Raising a lower bound one Pauli string at a time: one C=S bond and two lone pairs of the singlet [CH]S with its H3–C–S–H4 dihedral at 180°

The singlet CH₂S (SMILES [CH]S), with its H3–C–S–H4 dihedral at 180°. Bond lengths in Å: C–S 1.64. We keep 8 electrons in 6 delocalized RHF/cc-pVDZ orbitals, named by their main parts, and freeze the other 16. Filled in the mean field: 1 = σ(C–S) + sp(S), 2 = σ(C–S) − sp(S) + sp(C), 3 = π(C–S), 4 = σ(C–S) − sp(S) − sp(C). Empty: 5 = π*(C–S), 6 = σ*(C–S).

We keep only the states in which each of the orbital pairs (1, 6) and (3, 5) holds one up and one down electron. Orbitals 2 and 4 stay full. Each electron is then a qubit, which is 0 in the first orbital of its pair and 1 in the second. Qubits 1 and 2 are the pairs' up electrons, and 3 and 4 their down electrons. Leaving out states can only raise the energy, so a lower bound for these qubits is not one for the whole active space. In Pauli strings, with rounded coefficients in millihartree and without its constant or any very small terms, H is defined as the average of this sum and its image under the exchange of qubits 1 ↔ 3 and 2 ↔ 4:
221 X1 − 1068 Z1 + 183 X2 − 493 Z2 + 62 X1X2 − 67 X1Z2 − 13 Y1Y2 − 27 Z1X2 + 13 Z1Z2 + 88 X1X3 − 50 X1Z3 + 19 Z1Z3 + 103 X1X4 − 105 X1Z4 − 27 Z1X4 + 39 Z1Z4 + 70 X2X4 − 128 X2Z4 + 67 Z2Z4

E₀ is the lowest eigenvalue of this H. Its energy is linear in the moments, the expectation values of Pauli strings. As H is real, we can take the state to be real, so that strings with an odd number of Y's have moment zero. We also average the state over the exchange, so that a string and its image have the same moment. Minimizing ⟨H⟩ over all values of the moments that meet a chosen set of necessary conditions is a semidefinite program, and gives a lower bound (the moment or sum-of-squares hierarchy, or bootstrap).

The conditions that we impose are:
- Box bounds: every moment is within ±1.
- The square O†O has ⟨O†O⟩ ≥ 0 for every real combination O of the operators in a chosen basis, so that their moment matrix ⟨A†B⟩ is positive semidefinite. The basis can hold 1 and any string on one or two qubits, times i if it has an odd number of Y's. Products follow from X² = Y² = Z² = 1, XY = iZ, YZ = iX and ZX = iY. A moment enters the program when it first appears in H or in a condition, so a larger basis can bring new unknowns. So we test a candidate on the known part of its matrix, leaving out the operators whose products with it are new moments.

This H is small enough to diagonalize, so we do that first. To make a trial state, we take the main kets of the exact lowest state, and optimize and round their amplitudes. This trial state, which we don't normalize, gives an upper bound. Its kets give the qubits in order, with Z = 1 on 0 and Z = −1 on 1.
ψ = 500|0000⟩ − 44|0101⟩ − 21|1010⟩ + 20|0100⟩ + 20|0001⟩ − 18|0110⟩ − 18|1001⟩ − 11|1100⟩ − 11|0011⟩ + 5|1101⟩ + 5|0111⟩ + 2|1111⟩
Its energy is U ≈ −1438.226, and its correlation energy, counted from its first ket, is 15.2. By the gap we mean U minus the lower bound, and by a gain or loss a rise or fall of the lower bound. We also use E₀ to judge our progress and decide when to stop.

We start with these operators in the basis:
Basis: 1, X1, iY1, Z1, X2, iY2, Z2, X3, iY3, Z3, X4, iY4, Z4
The bound is then −1446.72.

At each step we look for single operators or small groups that would rule out the current minimizer, and shortlist them, mainly by cheap estimates that use ψ. We try each candidate by solving again, and keep the one that raises the bound most per operator. Those that we show or work through are picked afterwards: the winner, and a sample that favours large gains and violations. Choices are made before rounding, and ties or very near ties are broken arbitrarily. Gains, losses and computed bounds follow from the rounded gaps, so a very small gain or loss shows as zero. Moments, matrix entries, weights and other diagnostics are each rounded from unrounded values, so they can disagree in the last digits, or show as zero when small. Numbers are computed in floating point unless they are called proved. Proved bounds are rounded outwards, and the windows between them come from the printed numbers, as do percentages. By the minimizer we mean the optimal moments, taken near their analytic centre if they aren't unique.

The dual solution is a certificate: it writes ⟨H⟩ as the bound plus nonnegative terms, such as weighted squares. A term's slack is its value in ψ, so the slacks add up to the gap and show where the bound, or ψ, falls short. In a tight certificate, an operator's square can therefore have a large weight only if the operator nearly annihilates ψ. A certificate's split into squares isn't unique, so squares that we quote in different places can come from different splits. If a square averages to −v at the minimizer, forcing it up to zero should raise the bound by about kv²/2, where k is its stiffness. A new operator often gains more than that, since it allows other squares too. One extra solve gives the stiffness of every square: 1/k = gᵀ(∇²Φ)⁻¹g, where g is the gradient of that average with respect to the independent moments, and Φ = −μ Σ log det is the interior-point solver's barrier, summed over the blocks and scalar inequalities, at the central path's point with μ = gap/200.

Step 1. The gap is 8.49. We try 51 candidates, and show 11.
Terms with most slack, taking at most one from each block: the square of X2 + X4 − 0.96 Z2 + 2.02 + … with weight 36 has 5.6.
(a) The minimizer has ⟨Z2Z4⟩ = 0.74 (0.99 in ψ), ⟨X2X4⟩ = −0.34 (−0.17 in ψ; coefficient 70 in ⟨H⟩, counting every term with this moment), ⟨Y2Y4⟩ = 0.35 (0.18 in ψ; coefficient 0 in ⟨H⟩) and ⟨Z2⟩ = 0.933. For O = Z2 + Z4 + 0.6 iX2Y4 − 1.7,
⟨O†O⟩ = 5.25 + 2⟨Z2Z4⟩ − 1.2⟨Y2Y4⟩ − 6.8⟨Z2⟩ + 1.2⟨X2X4⟩ = 5.25 + 1.48 − 0.42 − 6.34 − 0.41 = −0.44, against 0.16 in ψ.
Adding iX2Y4 would bring in the new moments ⟨Y1X2Y4⟩ and ⟨Y1Y2X4⟩, and give the enlarged matrix the lowest eigenvalue −0.13, whose eigenvector's square has stiffness 510, which suggests a gain of 4.3. It gains 7.40.
(b) The minimizer has ⟨Z1Z2⟩ = 0.972. For O = Z4 − 0.9 Z3 + 0.3 iY2X4,
⟨O†O⟩ = 1.9 − 1.8⟨Z1Z2⟩ − 0.6⟨Y2Y4⟩ = 1.900 − 1.750 − 0.210 = −0.060, against 0.041 in ψ.
Adding iY2X4 would bring in the new moments ⟨Y1X2Y4⟩ and ⟨Y1Y2X4⟩, and give eigenvalue −0.13 and stiffness 510, so we expect 4.3. It gains 7.40.
Gains from other candidates: Y1Y3 → 0.64; Y1Y4 → 0.53; iX2Y3 → 0.83; X2Z3 → 1.20; iZ2Y3 → 1.29; X2Z4 → 7.20; iY2Z4 → 6.84; Z2X4 → 7.20; iZ2Y4 → 6.84.
We keep iX2Y4.

Step 2. The gap is 1.086. We try 50 candidates, and show 7.
Terms with most slack: the square of Z2 − 0.93 X3 − 0.79 X1 − 2.38 + … with weight 35 has 0.74.
The minimizer has ⟨Z1Z3⟩ = 0.9645 (0.993 in ψ), ⟨Z1⟩ = 0.9911 and ⟨Y1Y4⟩ = 0.092. For O = Z3 + 0.8 Z1 + 0.1 iY2X3 − 1.8,
⟨O†O⟩ = 4.89 + 1.6⟨Z1Z3⟩ − 0.2⟨Y1Y4⟩ − 6.48⟨Z1⟩ = 4.8900 + 1.5432 − 0.0184 − 6.4223 = −0.0075, against 0.030 in ψ.
Adding iY2X3 would bring in the new moments ⟨X1Y2Y4⟩ and ⟨Y1Y2X3⟩, and give eigenvalue −0.0066 and stiffness 11000, so we expect 0.24. It gains 0.460.
Other candidates:
add | lowest eigenvector of the enlarged matrix | eigenvalue −v | eigenvector's square in ψ | k | kv²/2 | gain
X1Z3 | 0.8 X1 + 0.5 iY1 − 0.4 X1Z3 − 0.09 iY3 + … | −0.0069 | 0.0013 | 61000 | 1.5 | 0.481
iY1Z3 | 0.8 iY1 + 0.5 X1 − 0.4 iY1Z3 + 0.09 X3 + … | −0.0075 | 0.00088 | 53000 | 1.5 | 0.532
Z1X3, iZ1Y3 | 0.5 iY3 − 0.5 iZ1Y3 + 0.5 X3 − 0.5 Z1X3 + … | −0.026 | 0.0001 | 5700 | 1.9 | 0.535
Z1Z3 | 0.5 Z1 + 0.5 Z3 − 0.5 Z1Z3 − 0.5 | −0.018 | 0.0070 | 13000 | 2.1 | 0.335
iX2Y3 | 0.6 Z2 + 0.5 Z3 + 0.09 iX2Y3 − 0.4 + … | −0.0065 | 0.0032 | 9700 | 0.20 | 0.524
Z2Z4 | 0.5 Z2 − 0.5 Z2Z4 + 0.5 Z4 − 0.5 + … | −0.0069 | 0.00079 | 9600 | 0.23 | 0.205
We keep iY1Z3.

Step 3. The gap is 0.554. We try 50 candidates, and show 8.
Terms with most slack: the square of Z2 − 0.9 X2 − 0.79 iY2 − 1.72 + … with weight 59 has 0.45.
add | eigenvector | −v | in ψ | k | kv²/2 | gain
iX1Y4 | 0.6 Z1 + 0.5 Z4 − 0.5 Z3 + 0.09 iX1Y4 + … | −0.0061 | 0.0035 | 14000 | 0.26 | 0.241
iY1X4 | 0.5 Z4 + 0.5 Z1 − 0.5 Z3 + 0.09 iY1X4 + … | −0.0058 | 0.0038 | 13000 | 0.22 | 0.358
iX2Y3 | 0.6 Z2 + 0.5 Z3 − 0.5 Z1 + 0.09 iX2Y3 + … | −0.0059 | 0.0036 | 14000 | 0.24 | 0.354
iY2X3 | 0.5 Z3 + 0.5 Z2 − 0.5 Z1 + 0.09 iY2X3 + … | −0.0064 | 0.0031 | 15000 | 0.31 | 0.285
Z2Z3 | 0.5 Z3 + 0.5 Z2 − 0.5 Z2Z3 − 0.5 + … | −0.0026 | 0.0054 | 1600 | 0.005 | 0.047
X2Z4 | 0.7 X2 + 0.5 iY2 − 0.3 X2Z4 + 0.3 + … | −0.0015 | 0.00052 | 33000 | 0.037 | 0.062
Z2Z4 | 0.5 Z2 − 0.5 Z2Z4 + 0.5 Z4 − 0.5 + … | −0.0079 | 0.00085 | 5300 | 0.17 | 0.092
iY3X4 | 0.5 Z2 + 0.3 Z4 + 0.023 iY3X4 − 0.5 + … | −0.00045 | 0.0028 | 2500 | <0.001 | 0.036
We keep iY1X4.

Step 4. The gap is 0.196. We try 48 candidates, and show 9.
add | eigenvector | −v | in ψ | k | kv²/2 | gain
iX1Y2 | 0.5 Z4 − 0.3 Z3 + 0.021 iX1Y2 − 0.6 + … | −0.00029 | 0.00072 | 390000 | 0.016 | 0.032
iY1Z2 | 0.5 Z4 − 0.4 Z3 − 0.2 iY1Z2 − 0.5 + … | −0.0011 | 0.0011 | 29000 | 0.018 | 0.060
iZ1Y2 | 0.4 iZ1Y2 − 0.4 Z4 − 0.4 Z2 + 0.5 + … | −0.0020 | 0.0011 | 7300 | 0.015 | 0.026
Y1Y4 | 0.5 iY1 + 0.5 X1 − 0.1 Y1Y4 + 0.4 + … | −0.00041 | 0.00034 | 150000 | 0.013 | 0.023
iY1Z4 | 0.5 Z4 − 0.4 Z3 − 0.2 iY1Z4 − 0.4 + … | −0.0011 | 0.0022 | 12000 | 0.007 | 0.036
iZ2Y3 | 0.5 Z2 + 0.4 iY3 − 0.3 Z1 − 0.2 iZ2Y3 + … | −0.00049 | 0.0025 | 16000 | 0.002 | 0.009
X2X4 | 0.5 iX2Y4 + 0.5 X2X4 − 0.4 iY1 + 0.4 iY1Z3 + … | −0.0025 | 0.0015 | 380 | 0.001 | 0.031
iY2Z4 | 0.7 iY2 + 0.4 X2 − 0.3 iY2Z4 − 0.3 Z3 + … | −0.0011 | 0.0012 | 15000 | 0.009 | 0.039
Z2Z4 | 0.5 Z2 − 0.5 Z2Z4 + 0.5 Z4 − 0.5 + … | −0.0035 | 0.00079 | 13000 | 0.080 | 0.060
We keep iY1Z2.

Step 5. The gap is 0.136. We try 46 candidates, and show 9.
Terms with most slack: the square of Z4 − 0.99 X4 − 0.9 iY4 − 1.94 + … with weight 46 has 0.100.
add | eigenvector | −v | in ψ | k | kv²/2 | gain
iX1Y4 | 0.5 iY1 + 0.5 X1 − 0.09 iX1Y4 + 0.5 + … | −0.00018 | 0.00023 | 650000 | 0.011 | 0.022
Z1Z4 | 0.5 Z4 − 0.5 Z1Z4 + 0.5 Z1 − 0.5 + … | −0.0010 | 0.00053 | 9800 | 0.005 | 0.005
iZ2Y3 | 0.7 iY3 + 0.7 X3 − 0.1 iY2 − 0.06 iZ2Y3 + … | −0.000074 | 0.000065 | 1300000 | 0.004 | 0.011
X2X4 | 0.5 iY4 + 0.5 X4 − 0.3 iY2 + 0.2 X2X4 + … | −0.00017 | 0.00025 | 190000 | 0.003 | 0.015
iY2Z4 | 0.5 X3 + 0.5 iY3 + 0.5 iY2 − 0.4 iY2Z4 + … | −0.0014 | 0.00042 | 18000 | 0.018 | 0.042
Z2X4 | 0.7 X4 + 0.4 iY4 − 0.3 Z2X4 + 0.4 + … | −0.00082 | 0.00034 | 42000 | 0.014 | 0.034
Z2X4, iZ2Y4 | 0.5 X4 − 0.5 Z2X4 − 0.5 iZ2Y4 + 0.5 iY4 + … | −0.0033 | 0.00039 | 6300 | 0.034 | 0.050
iZ2Y4 | 0.5 iY1 + 0.5 X1 + 0.5 iY4 − 0.3 iZ2Y4 + … | −0.0014 | 0.00065 | 16000 | 0.016 | 0.035
Z2Z4 | 0.5 Z2 − 0.5 Z2Z4 + 0.4 Z4 − 0.5 + … | −0.0021 | 0.00047 | 12000 | 0.026 | 0.041
We keep iY2Z4.

Step 6. The gap is 0.094. We try 43 candidates, and show 9.
Terms with most slack: the square of Z4 − 0.96 X2 − 0.93 iY2 − 1.69 + … with weight 50 has 0.068.
add | eigenvector | −v | in ψ | k | kv²/2 | gain
iY1X2 | 0.4 iY2 + 0.3 Z4 + 0.03 iY1X2 − 0.6 + … | −0.00023 | 0.00039 | 29000 | 0.001 | 0.014
Y1Y3 | 0.4 Z1 − 0.3 X4 + 0.04 Y1Y3 − 0.6 + … | −0.00040 | 0.00021 | 77000 | 0.006 | 0.023
iZ1Y3 | 0.5 X1 + 0.4 iY4 − 0.4 iY2 − 0.2 iZ1Y3 + … | −0.000020 | 0.000047 | 300000 | <0.001 | 0.003
iZ2Y3 | 0.7 iY3 + 0.6 X3 − 0.2 iY2 − 0.08 iZ2Y3 + … | −0.00013 | 0.000076 | 1200000 | 0.010 | 0.024
iY1Z4 | 0.7 iY1 + 0.5 X1 − 0.3 iY2 − 0.2 iY1Z4 + … | −0.00022 | 0.00014 | 420000 | 0.010 | 0.024
Z1Z4 | 0.5 Z4 − 0.5 Z1Z4 + 0.4 Z1 − 0.5 + … | −0.0015 | 0.00023 | 24000 | 0.027 | 0.021
X2X4 | 0.4 iX2Y4 + 0.4 X2X4 − 0.4 iY1 + 0.3 iY1Z3 + … | −0.0011 | 0.0011 | 410 | <0.001 | 0.001
iZ2Y4 | 0.6 iY2 − 0.4 iY4 − 0.3 Z4 + 0.2 iZ2Y4 + … | −0.00011 | 0.000072 | 1100000 | 0.007 | 0.010
Y3Y4 | 0.4 iY4 − 0.4 iY2 − 0.02 Y3Y4 + 0.6 + … | −0.00015 | 0.00010 | 340000 | 0.004 | 0.018
We keep iZ2Y3.

With 6 operators added, the bound is −1438.296 and the gap is 0.070. We stop here, because little is left to gain in this way.

Putting every allowed operator into the basis would leave a gap of 0.026.

The sum-of-squares certificate for the conditions that we chose, rounded to rational numbers and verified in exact arithmetic, proves E₀ ≥ −1438.296. These are some of its main squares:
weight | operator | slack
398 | iY3 + 0.99 X3 + 0.09 X1 + 0.11 + … | 0.016
120 | iY2 + 0.85 X2 − 0.47 Z4 + 0.72 + … | 0.039
115 | iY1 + 0.92 X1 − 0.14 Z4 + 0.18 + … | 0.004
26 | iY4 + 0.98 X4 − 0.52 Z2 + 1.03 + … | 0.011
To see why iY3 and X3 go together, note that iY3|0000⟩ = −X3|0000⟩. So this ket of ψ is annihilated by iY3 + X3. Its square averages to 0.014 in ψ, against 1.0 for iY3 alone.
Note that iY2|0000⟩ = −X2|0000⟩. So this ket of ψ is annihilated by iY2 + X2. Its square averages to 0.045 in ψ, against 1.0 for iY2 alone.
Note that iY1|0000⟩ = −X1|0000⟩. So this ket of ψ is annihilated by iY1 + X1. Its square averages to 0.014 in ψ, against 1.0 for iY1 alone.

With the trial state, we have proved −1438.296 ≤ E₀ ≤ −1438.225, a window of 0.071, or 0.47% of ψ's correlation energy. Our earlier diagonalization gave E₀ ≈ −1438.252, so the lower bound is off by 0.044 and the upper by 0.027.